Two equal rooms joined by one door

The hard box 0 < x < 12, 0 < y < 4 has a thin hard wall at x = 6, open for 1 < y < 3. Bound the lowest levels of the continuum −∇².

Bounds, including those on the lowest level's shift, are rounded outwards (lower ones down, upper ones up). Gaps and the shift come from the printed numbers.

Without the wall, the first levels are 5π²/72 = 0.6854 and 13π²/144 = 0.891006. With the door shut, the first is 13π²/144 = 0.891006. At energy E, the mode sin qy with q = mπ/4 has κ = √(q² − E), and with unit value at the wall and zero at both ends, its slope drops there by D = 2κ coth 6κ.

Weinstein's method lowers the levels by relaxing ψ = 0 on the wall to the single condition ∫gψ dy = 0. Take g = 1 on (0, 0.75), 6 on (0.75, 1), 6 on (3, 3.25) and 1 on (3.25, 4), so that G = ∫g sin qy dy = [1 + 5 cos(3q/4) − 6 cos(q) + 6 cos(3q) − 5 cos(13q/4) − cos(4q)]/q. At E = 0.8:

m | κ | D | G | G²/D ≤
1 | 0.42796i | −1.324 | 2.3293 | −4.097
3 | 2.180 | 4.360 | 3.6221 | 3.010
5 | 3.824 | 7.648 | 0.173 | 0.004
7 | 5.425 | 10.85 | −2.190 | 0.443
9 | 7.012 | 14.02 | −0.132 | 0.002
11 | 8.593 | 17.186 | 2.3489 | 0.322
13 | 10.17 | 20.34 | 1.218 | 0.073
15 | 11.747 | 23.49 | −1.256 | 0.068
17 | 13.32 | 26.64 | −1.108 | 0.047
19 | 14.896 | 29.79 | 0.833 | 0.024

The modes that the table skips have G = 0. The later terms add at most 0.088, for a total of at most −0.016. A negative total means that the constraint removes the one level below E, so λ₁ ≥ 0.8. From above, let ψ solve −∇²ψ = Eψ in each room. Across the door it is piecewise linear, with 0 at the ends and 5 at 1.5, 6 at 2 and 5 at 2.5. Its transform is F = [−10 sin(q) + 8 sin(3q/2) + 4 sin(2q) + 8 sin(5q/2) − 10 sin(3q)]/q². At E = 0.817:

m | κ | D | F | F²D ≤
1 | 0.44738i | −1.818 | 7.522 | −102.8
3 | 2.176 | 4.352 | −4.371 | 83.2
5 | 3.8216 | 7.643 | 0.779 | 4.7
7 | 5.423 | 10.85 | 0.825 | 7.4
9 | 7.011 | 14.02 | −0.499 | 3.5
11 | 8.592 | 17.18 | −0.161 | 0.5
13 | 10.17 | 20.34 | 0.233 | 1.2
15 | 11.746 | 23.49 | −0.033 | 0.1
17 | 13.32 | 26.64 | 0.026 | 0.1
19 | 14.895 | 29.79 | −0.109 | 0.4

The modes that the table skips have F = 0. The later terms add at most 1.0, for a total of at most −0.7. This has the sign of ∫|∇ψ|² − Eψ², so λ₁ ≤ 0.817. With several functions of each kind the sums become matrices, whose negative eigenvalues count the levels. The first row below starts afresh, with a constant g on each piece of wall and a single hat function in each door, and later rows subdivide these, most finely near the wall's tips. Levels that the first row already fixes to within 0.05% are left out.

functions g, ψ | λ₁ | λ₃ | λ₅ | λ₁'s gap/shift | time
2, 1 | 0.780 to 0.830 | 1.36 to 1.49 | 2.45 to 2.61 | 59% | 0.1 s
6, 5 | 0.800 to 0.812 | 1.407 to 1.433 | 2.504 to 2.536 | 14% | 0.1 s
12, 9 | 0.8047 to 0.8075 | 1.416 to 1.424 | 2.516 to 2.525 | 3.3% | 0.2 s
26, 19 | 0.80594 to 0.80617 | 1.419 to 1.421 | 2.519 to 2.521 | 0.27% | 0.4 s

The shift of λ₁ from the shut room is 0.08483 to 0.08507, and the table divides by the first. This shift is also the splitting from the lowest odd state, since that ignores the door.